Ground-state bootstrap of a soft mode with two components

On the whole of ℝ², with ħ = 1, H = ½(p_x² + p_y²) + V and
  V = (x² + y²) + (x² + y²)² − 0.25x²y² − 2xy.
Bound the ground energy E₀ on both sides.

Bounds, including derived ones, are rounded outwards (lower ones down, upper ones up). Widths, growth factors and percentages come from the printed numbers, and keep two significant digits.

Expanded, V = x⁴ + 1.75x²y² + y⁴ + x² − 2xy + y². The ground state is invariant under (x, y) → (−x, −y) and (x, y) → (y, x). The partial derivatives of V are
  V_x = 4x³ + 3.5xy² + 2x − 2y
  V_y = 3.5x²y + 4y³ − 2x + 2y
Stationarity, ⟨[H, O]⟩ = 0, gives
  O = xp_x: ⟨p_x²⟩ = 4⟨x⁴⟩ + 3.5⟨x²y²⟩ + 2⟨x²⟩ − 2⟨xy⟩
So E₀ = ⟨ε⟩, with ε = 3x⁴ + 5.25x²y² + 3y⁴ + 2x² − 4xy + 2y².

Every state has ⟨O†O⟩ ≥ 0, and the ground state also has ⟨O†[H, O]⟩ ≥ 0, as O cannot lower its energy. For O = ∂_x + W, with a polynomial W, these are ⟨P⟩ ≥ 0 and ⟨N⟩ ≥ 0, where
  P = xV_x + W² − W_x, N = ½V_xx − 2WV_x + 0.5|∇W|², and likewise in the other variables.

From below:
  O = ∂_x + 2x − 0.5y: P₁ = 4x⁴ + 3.5x²y² + 6x² − 4xy + 0.25y² − 2
  O = ∂_y − 0.5x + 2y: P₂ = 3.5x²y² + 4y⁴ + 0.25x² − 4xy + 6y² − 2
  ε − 0.5P₁ − 0.5P₂ = x⁴ + 1.75x²y² + y⁴ − 1.125x² − 1.125y² + 2
This equals 1.65 + vᵀGv, where the positive pivots of G's Gaussian elimination show that it is a sum of squares:
  v = (y², x², 1), G = [1, 0.875, −0.5625; 0.875, 1, −0.5625; −0.5625, −0.5625, 0.35], pivots ≈ 1.0, 0.23, 0.013
Hence E₀ ≥ 1.65.

From above:
  O = ∂_x + 2.8x: N₃ = −22.4x⁴ − 19.6x²y² − 5.2x² + 11.2xy + 1.75y² + 4.92
  O = ∂_y + 2.8y: N₄ = −19.6x²y² − 22.4y⁴ + 1.75x² + 11.2xy − 5.2y² + 4.92
  −ε − 0.18N₃ − 0.18N₄ = 1.032x⁴ + 1.806x²y² + 1.032y⁴ − 1.379x² − 0.032xy − 1.379y² − 1.7712
This equals −2.29 + vᵀGv:
  v = (y², xy, x², 1), G = [1.032, 0, 0.87, −0.6895; 0, 0.066, 0, −0.016; 0.87, 0, 1.032, −0.6895; −0.6895, −0.016, −0.6895, 0.5188], pivots ≈ 1.0, 0.066, 0.30, 0.015
Hence E₀ ≤ 2.29.

Give weight 1 to x and y and weight 2 to each momentum. Both conditions, for all O up to a total weight, and stationarity, for products of two such O, form a semidefinite program in the moments. Its least and greatest ⟨H⟩ bound E₀, and its duals are checked exactly. The width between the bounds is relative to the zero-point energy, E₀ − min V ≈ 1.90.

constraints | free moments | lower | upper | width | seconds
⟨V⟩ with position moments only | 5 | −0.0001 | none | — | 0.02
weight 2, without ⟨O†[H, O]⟩ ≥ 0 | 5 | 1.66 | none | — | 0.02
weight 2 (8 operators) | 5 | 1.66 | 2.26 | 0.32 | 0.04
weight 3 (16 operators) | 10 | 1.8988 | 1.925 | 0.014 | 0.05
weight 4 (30 operators) | 16 | 1.9003673 | 1.90053 | 8.6×10⁻⁵ | 0.09
weight 5 (50 operators) | 25 | 1.90037160 | 1.90037171 | 5.8×10⁻⁸ | 0.2

Trial states give E₀ ≤ 1.942 (Hartree product) and E₀ ≤ 1.90037162 (44 oscillator states a variable). The bootstrap's upper bound passes the first at weight 3.

With constraints left out at weight 4, each bound's distance from the opposite end of the best interval, [1.90037160, 1.90037162], grows by the factor in brackets:

restriction | lower | upper
no product of two momenta | 1.900321 (×12) | 1.90057 (×1.3)
no O above weight 2 mixes variables | 1.8956 (×1100) | 1.917 (×100)
⟨O†O⟩ only without momenta | 1.880 (×4700) | 1.912 (×73)
⟨O†[H, O]⟩ ≥ 0 only to weight 3, stationarity kept | 1.8988 (×360) | 1.925 (×160)
⟨O†O⟩ only to weight 3 | 1.89958 (×180) | 1.9046 (×27)

The same constraints bound other means. The further columns are uncertified.

mean of | certified at weight 4 | a loose optimum at weight 2, without ⟨O†[H, O]⟩ ≥ 0 | Hartree product state
x² | [0.22833, 0.22842] | 0.28 | 0.22
xy | [0.04034, 0.04044] | 0.072 | 0 within 10⁻⁴
x⁴ | [0.14628, 0.14636] | 0.076 | 0.14
p_x² | [1.14157, 1.14169] | 0.98 | 1.15

The covariance of x and y is in [0.04034, 0.04044], so they are correlated. O = x + y − 0.07x³ − 0.08x²y − 0.08xy² − 0.07y³ has zero mean, ⟨O[H, O]⟩ ≤ 0.8674 and ⟨O²⟩ ≥ 0.4688, so E₁ − E₀ ≤ 1.851 (diagonalization gives 1.848). A Gaussian with variances 0.22 and 0.22 gives E₀ ≤ 1.9515, above the best upper bound by 2.7% of the zero-point energy.